Free energy of the spin-1 Ising antiferromagnet in a field on the square lattice

The infinite square lattice has a site at each integer (x,y). Bonds join sites that differ by (1,0) or (0,1). Each site has a spin σ = +1, 0 or −1. The Boltzmann weight has a factor (1/2)^(σᵢσⱼ) for each bond and 4^σᵢ for each site. Bound κ = lim Z^(1/N), where Z sums these weights on a rectangle of N sites with free boundaries. The free energy per site is −kT ln κ.

Bounds are rounded outwards (lower ones down, upper ones up), and the gaps between them come from the printed numbers.

Let λₙ and μₙ be the growth factors of Z per row on an open strip and on a cylinder, with rows of n sites. Building Z column by column instead uses a matrix S that is symmetric, because the weights are mirror symmetric. Rayleigh's principle for S, with half of a strip as trial vector, gives κ^(n−m) ≥ λₙ/λₘ for odd m < n, and tr Sⁿ gives κⁿ ≤ μₙ for even n (Calkin–Wilf).

Each growth factor is the top eigenvalue of a transfer matrix T. Rows equivalent under spatial symmetry form one class. Entry (i, j) sums the weights of all rows of class j that can follow one of class i.

Strip of 1, on +, 0, −: 8T = [16 8 4; 32 8 2; 64 8 1] has the characteristic factor x³ − 25x² − 376x + 384, so λ₁ ≈ 4.4167.
Strip of 2, on ++, +0, +−, 00, 0−, −−: 128T = [256 512 512 128 128 16; 512 768 640 128 96 8; 1024 1280 1088 128 80 4; 1024 1024 512 128 64 4; 2048 1536 640 128 48 2; 4096 2048 512 128 32 1] maps (16, 21, 34, 24, 36, 51) to (40752, 53016, 86412, 60876, 91686, 130227), so 53016/21 ≤ 128λ₂ ≤ 130227/51. Numerically, λ₂ ≈ 19.824.
Cylinder of 2, joined both ways round, on ++, +0, +−, 00, 0−, −−: 256T = [256 1024 2048 256 256 16; 512 1536 2560 256 192 8; 1024 2560 4352 256 160 4; 1024 2048 2048 256 128 4; 2048 3072 2560 256 96 2; 4096 4096 2048 256 64 1] maps (18, 23, 38, 23, 32, 38) to (120672, 154160, 253848, 153496, 213836, 253734), so 153496/23 ≤ 256μ₂ ≤ 120672/18. Numerically, μ₂ ≈ 26.121.

Each eigenvalue lies between a Rayleigh quotient and the largest ratio (Tv)ᵢ/vᵢ of a positive vector (Collatz–Wielandt), and what follows uses those enclosures unrounded, or the exact values. The table takes the best m, and gives the least gap so far in ln κ over the estimated entropy, Δ ≈ 0.61 per site.
n | m | κ ≥ | κ ≤ | gap/Δ | time
2 | 1 | 4.4883 | 5.1109 | 21% | <0.01 s
3 | 1 | 4.5989 | – | 17% | <0.01 s
4 | 3 | 4.7201 | 4.8324 | 3.9% | <0.01 s
5 | 3 | 4.7269 | – | 3.6% | <0.01 s
6 | 5 | 4.7390 | 4.7868 | 1.6% | 0.02 s
7 | 5 | 4.7406 | – | 1.6% | 0.01 s
8 | 7 | 4.7444 | 4.7714 | 0.93% | 0.1 s
9 | 7 | 4.7451 | – | 0.91% | 0.1 s
10 | 9 | 4.7468 | 4.7643 | 0.60% | 1 s
11 | 9 | 4.7472 | – | 0.59% | 2 s
12 | 11 | 4.7482 | 4.7605 | 0.42% | 17 s

Parity matters here: μ₃^(1/3) = 4.460 is below κ.

Altogether 1.5577 ≤ ln κ ≤ 1.5604. With all weights raised to the powers 1 ∓ 0.2, μ₁₂ gives κ ≤ 4.0546 and κ ≤ 5.9169. As ln κ is convex in that power, chords to κ ≥ 4.7482 bound its slope, the mean log weight per site: 0.78 ≤ ⟨ln w⟩ ≤ 1.11. So the entropy has 0.44 ≤ ln κ − ⟨ln w⟩ ≤ 0.79.